Density-matrix bounds for beryllium dihydride (BeH₂) as its Be–H bonds stretch, (4e, 6o)

The model geometry is linear, with these bond lengths in Å: each Be–H 1.34. From there Be–H1 and Be–H2 are set to r = 1.1, 1.34, 1.6, 1.9, 2.3, 2.7 and 3.3 Å, the pieces moving rigidly. At each point H is the Coulomb Hamiltonian of 4 electrons in the 6 natural orbitals of a ¹Ag CASSCF/6-31G solution, with 1 inner orbital (1 ag) kept full. This finite model is defined by its integrals in double precision, and its lower bounds say nothing about the continuum.

Orbitals at 1.34 Å (D2h labels; main atomic weights):
1 (b₁u): σ(Be–H); H 1s 85%, Be 2p 14%
2 (ag): σ(Be–H); H 1s 55%, Be 2s 44%
3 (ag): σ*(Be–H); Be 2s 54%, H 1s 44%
4 (b₁u): σ*(Be–H); Be 2p 86%, H 1s 14%
5 (b₂u), 6 (b₃u): Be 2pπ

E(r) is H's lowest singlet eigenvalue, in millihartree (mEh) from −15.759 hartree. The correlation energy will mean its depth below the restricted Hartree–Fock solution of H that is reached from Φ, the closed-shell determinant of these orbitals with most weight in that state. How do the lower bounds hold up along this path, and do MP2 or coupled cluster fall below them?

Energy bounds are rounded outwards (lower ones down, upper ones up), and MP2, CCSD and CCSD(T) energies towards E. The bounds' gaps, and the percentages that follow, come from the printed numbers, and are rounded up where marked ≤.

⟨H⟩ is linear in the one- and two-electron density matrices (the moments), so its minimum under conditions that every state obeys is a lower bound, here certified in interval arithmetic. The minimizing moments are called the optimum. With annihilators a, occupations n = a†a and their total N, ⟨B†B⟩ ≥ 0 for any linear combination B of monomials aa (D), a†a† (Q) or a†a (G). For aaa (T1) or a†aa (T2), the three-electron terms cancel in ⟨B†B + BB†⟩ ≥ 0. The moments are spin-invariant, and obey the sum rules ⟨X(N − 4)⟩ = ⟨XS_z⟩ = 0 for X = 1 or a†a.

Full CI gives the trial state Ψ (¹Ag), which is numerically exact, so the gaps below are the lower bounds' own slack.
r | natural occupations | weight of Φ | correlation energy | E ≤
1.1 Å | 1.99 1.98 0.02 0.01 0.01 0.01 | 0.98 | 29.0 | 16.001
1.34 Å | 1.98 1.97 0.03 0.01 0.01 0.01 | 0.97 | 32.5 | −32.514
1.6 Å | 1.96 1.96 0.05 0.02 0.01 0.01 | 0.96 | 41.2 | −11.222
1.9 Å | 1.93 1.91 0.10 0.04 0.01 0.01 | 0.92 | 56.6 | 41.936
2.3 Å | 1.87 1.72 0.28 0.09 0.02 0.02 | 0.80 | 89.8 | 109.855
2.7 Å | 1.81 1.29 0.69 0.10 0.05 0.05 | 0.58 | 148 | 145.590
3.3 Å | 1.80 1.04 0.96 0.07 0.07 0.07 | 0.47 | 256 | 151.425

Lower bounds, with each gap as a share of the correlation energy:
r | DQ | DQG | DQG+T1 | DQG+T1+T2
1.1 Å | 4.85 (38%) | 15.156 (2.9%) | 15.837 (0.57%) | 15.998 (0.010%)
1.34 Å | −47.05 (45%) | −33.527 (3.1%) | −32.775 (0.80%) | −32.517 (0.0092%)
1.6 Å | −30.86 (48%) | −12.637 (3.4%) | −11.682 (1.1%) | −11.225 (0.0073%)
1.9 Å | 17.7 (43%) | 39.993 (3.4%) | 41.115 (1.5%) | 41.929 (0.012%)
2.3 Å | 55.0 (61%) | 106.62 (3.6%) | 108.502 (1.5%) | 109.837 (0.020%)
2.7 Å | 27.9 (80%) | 143.39 (1.5%) | 144.291 (0.88%) | 145.574 (0.011%)
3.3 Å | 23.8 (50%) | 150.985 (0.17%) | 151.225 (0.078%) | 151.423 (≤ 0.00079%)
mean seconds | 0.07 | 0.1 | 0.2 | 0.6

Next is the DQG optimum, uncertified. An eigenvalue is the least value of a condition's mean square over B with coefficients of norm 1 (– if above −10⁻⁵).
r | DQG gap | largest difference from Ψ's occupations | T1 eigenvalue | T2 eigenvalue | gap closed by T1
1.1 Å | 0.845 | 0.0038 | −0.0018 | −0.0051 | 81%
1.34 Å | 1.013 | 0.0048 | −0.0021 | −0.0064 | 74%
1.6 Å | 1.415 | 0.0071 | −0.0029 | −0.0091 | 67%
1.9 Å | 1.943 | 0.010 | −0.0033 | −0.012 | 58%
2.3 Å | 3.235 | 0.012 | −0.0086 | −0.020 | 58%
2.7 Å | 2.20 | 0.029 | −0.013 | −0.031 | 41%
3.3 Å | 0.440 | 0.013 | −0.0050 | −0.016 | 55%

At 1.34 Å, Ψ has the leading weights |220000⟩ 0.975, |111100⟩ 0.0078, |022000⟩ 0.0057 (digits are occupations of that point's natural orbitals, in order). The DQG optimum violates T2, for example on orbitals 1, 2 [σ(Be–H)] and 3, 4 [σ*(Be–H)]. Take B₁ = a†₃↑a₂↑a₁↑ and B₂ = a†₂↓a₄↓a₂↑ (braces are anticommutators).
rounded mean of | Ψ | DQG
{B₁†, B₁} = n₁↑n₂↑(1−n₃↑) + (1−n₁↑)(1−n₂↑)n₃↑ = n₃↑ + n₁↑n₂↑ − n₁↑n₃↑ − n₂↑n₃↑ | 0.9751 | 0.9831
{B₂†, B₂} = n₂↑(1−n₂↓)n₄↓ + (1−n₂↑)n₂↓(1−n₄↓) | 0.0036 | −0.0002
{B₁†, B₂} = −[n₂↑ + (1−n₂↑)]a†₁↑a†₂↓a₄↓a₃↑ = −a†₁↑a†₂↓a₄↓a₃↑ | −0.0413 | −0.0367
The last column's −0.0002 for B₂ is already impossible, and the cross term makes it worse. For B = B₁ + 16B₂, ⟨B†B + BB†⟩ = 0.9831 − 256×0.0002 − 32×0.0367 = −0.2425, against 0.5751 in Ψ. Alone, this 2×2 block gives E ≥ −33.448, closing 7.8% of the gap.

That optimum also violates T1, for example on orbitals 1, 2 [σ(Be–H)] and 3, 4 [σ*(Be–H)]. Take B₁ = a₄↑a₃↓a₃↑ and B₂ = a₃↑a₂↑a₁↓.
rounded mean of | Ψ | DQG
{B₁†, B₁} = n₃↑n₃↓n₄↑ + (1−n₃↑)(1−n₃↓)(1−n₄↑) = 1 − n₃↑ − n₃↓ − n₄↑ + n₃↑n₃↓ + n₃↑n₄↑ + n₃↓n₄↑ | 0.9813 | 0.9825
{B₂†, B₂} = n₁↓n₂↑n₃↑ + (1−n₁↓)(1−n₂↑)(1−n₃↑) | 0.0035 | 0.0005
{B₁†, B₂} = [n₃↑ + (1−n₃↑)]a†₃↓a†₄↑a₂↑a₁↓ = a†₃↓a†₄↑a₂↑a₁↓ | 0.0413 | 0.0367
In the last column the cross term's size exceeds the Cauchy–Schwarz limit √(0.9825×0.0005) = 0.0222. For B = B₁ − 18B₂, ⟨B†B + BB†⟩ = 0.9825 + 324×0.0005 − 36×0.0367 = −0.1767, against 0.6285 in Ψ. Alone, this 2×2 block gives E ≥ −33.505, closing 2.2% of the gap.

At 2.3 Å, where the DQG gap is largest in mEh, Ψ has the leading weights |220000⟩ 0.803, |202000⟩ 0.095, |111100⟩ 0.059. The DQG optimum violates T2, for example on orbitals 1, 2 [σ(Be–H)] and 4 [σ*(Be–H)]. Take B₁ = a†₄↓a₄↑a₂↑ and B₂ = a†₁↓a₂↑a₁↑.
rounded mean of | Ψ | DQG
{B₁†, B₁} = n₂↑n₄↑(1−n₄↓) + (1−n₂↑)(1−n₄↑)n₄↓ = n₄↓ + n₂↑n₄↑ − n₂↑n₄↓ − n₄↑n₄↓ | 0.0180 | 0.0129
{B₂†, B₂} = n₁↑(1−n₁↓)n₂↑ + (1−n₁↑)n₁↓(1−n₂↑) | 0.0056 | 0.0014
{B₁†, B₂} = −[n₂↑ + (1−n₂↑)]a†₁↓a†₄↑a₄↓a₁↑ = −a†₁↓a†₄↑a₄↓a₁↑ | −0.0079 | −0.0103
In the last column the cross term's size exceeds the Cauchy–Schwarz limit √(0.0129×0.0014) = 0.0042. For B = B₁ + B₂, ⟨B†B + BB†⟩ = 0.0129 + 0.0014 − 2×0.0103 = −0.0063, against 0.0078 in Ψ. Alone, this 2×2 block gives E ≥ 106.84, closing 6.8% of the gap.

That optimum also violates T1, for example on orbitals 1, 2 [σ(Be–H)] and 3 [σ*(Be–H)]. Take B₁ = a₂↓a₂↑a₁↑ and B₂ = a₃↓a₃↑a₁↑.
rounded mean of | Ψ | DQG
{B₁†, B₁} = n₁↑n₂↑n₂↓ + (1−n₁↑)(1−n₂↑)(1−n₂↓) = 1 − n₁↑ − n₂↑ − n₂↓ + n₁↑n₂↑ + n₁↑n₂↓ + n₂↑n₂↓ | 0.8106 | 0.8304
{B₂†, B₂} = n₁↑n₃↑n₃↓ + (1−n₁↑)(1−n₃↑)(1−n₃↓) | 0.1140 | 0.1035
{B₁†, B₂} = [n₁↑ + (1−n₁↑)]a†₂↑a†₂↓a₃↓a₃↑ = a†₂↑a†₂↓a₃↓a₃↑ | −0.2850 | −0.2979
In the last column the cross term's size exceeds the Cauchy–Schwarz limit √(0.8304×0.1035) = 0.2932. For B = B₁ + 3B₂, ⟨B†B + BB†⟩ = 0.8304 + 9×0.1035 − 6×0.2979 = −0.0255, against 0.1266 in Ψ. Alone, this 2×2 block gives E ≥ 106.64, closing 0.6% of the gap.

At 3.3 Å, Ψ has the leading weights |220000⟩ 0.465, |202000⟩ 0.431, |020200⟩ 0.017. The DQG optimum violates T2, for example on orbitals 1 [Be 2sσ], 2, 3 [nonbonding σ] and 6 [Be 2pσ]. Take B₁ = a†₁↓a₃↑a₁↑ and B₂ = a†₆↓a₃↑a₂↑.
rounded mean of | Ψ | DQG
{B₁†, B₁} = n₁↑(1−n₁↓)n₃↑ + (1−n₁↑)n₁↓(1−n₃↑) = n₁↓ − n₁↑n₁↓ + n₁↑n₃↑ − n₁↓n₃↑ | 0.000 | 0.000
{B₂†, B₂} = n₂↑n₃↑(1−n₆↓) + (1−n₂↑)(1−n₃↑)n₆↓ | 0.001 | 0.000
{B₁†, B₂} = [n₃↑ + (1−n₃↑)]a†₁↑a†₆↓a₂↑a₁↓ = a†₁↑a†₆↓a₂↑a₁↓ | 0.000 | 0.004
In the last column B₁ has a mean square of about zero, which by Cauchy–Schwarz leaves no room for such a cross term. For B = B₁ − B₂, ⟨B†B + BB†⟩ = 0.000 + 0.000 − 2×0.004 = −0.008, against 0.001 in Ψ. Alone, this 2×2 block, the better of two tried, gives E ≥ 151.035, closing 11% of the gap.

MP2, CCSD (iterated from the CISD amplitudes) and CCSD(T) are floating-point values for the same H, on the restricted Hartree–Fock solution that Φ relaxes to. A value below a lower bound is marked with the first rung that shows it. Unmarked values lie above E.
r | HOMO–LUMO gap (hartree) | MP2 | CCSD | CCSD(T)
1.1 Å | 0.67 | 24.5 | 16.25 | 16.111
1.34 Å | 0.61 | −21.8 | −32.19 | −32.358
1.6 Å | 0.54 | 4.4 | −10.67 | −10.95
1.9 Å | 0.48 | 66.5 | 43.15 | 42.57
2.3 Å | 0.38 | 155.1 | 113.7 | 111.78
2.7 Å | 0.27 | 229.0 | 152.2 | 144.62 < DQG+T1+T2
3.3 Å | 0.15 | 270.1 | 154.0 | 138.2 < DQG
CCSD(T) is below this H's exact energy at 2.7 Å and 3.3 Å, at 3.3 Å by at least 151.423 − 138.2 = 13.223 mEh (5.2% of the correlation energy).

One point's lower bound and another's upper bound enclose E(3.3 Å) − E(1.34 Å), which the trial energies put at 183.939.
conditions | at least | at most | width over that
DQG | 150.985 − (−32.514) = 183.499 | 151.425 − (−33.527) = 184.952 | 0.79%
DQG+T1 | 151.225 − (−32.514) = 183.739 | 151.425 − (−32.775) = 184.2 | 0.25%
DQG+T1+T2 | 151.423 − (−32.514) = 183.937 | 151.425 − (−32.517) = 183.942 | 0.0027%
DQ proves that 1.34 Å is the lowest of these points in this orbital space.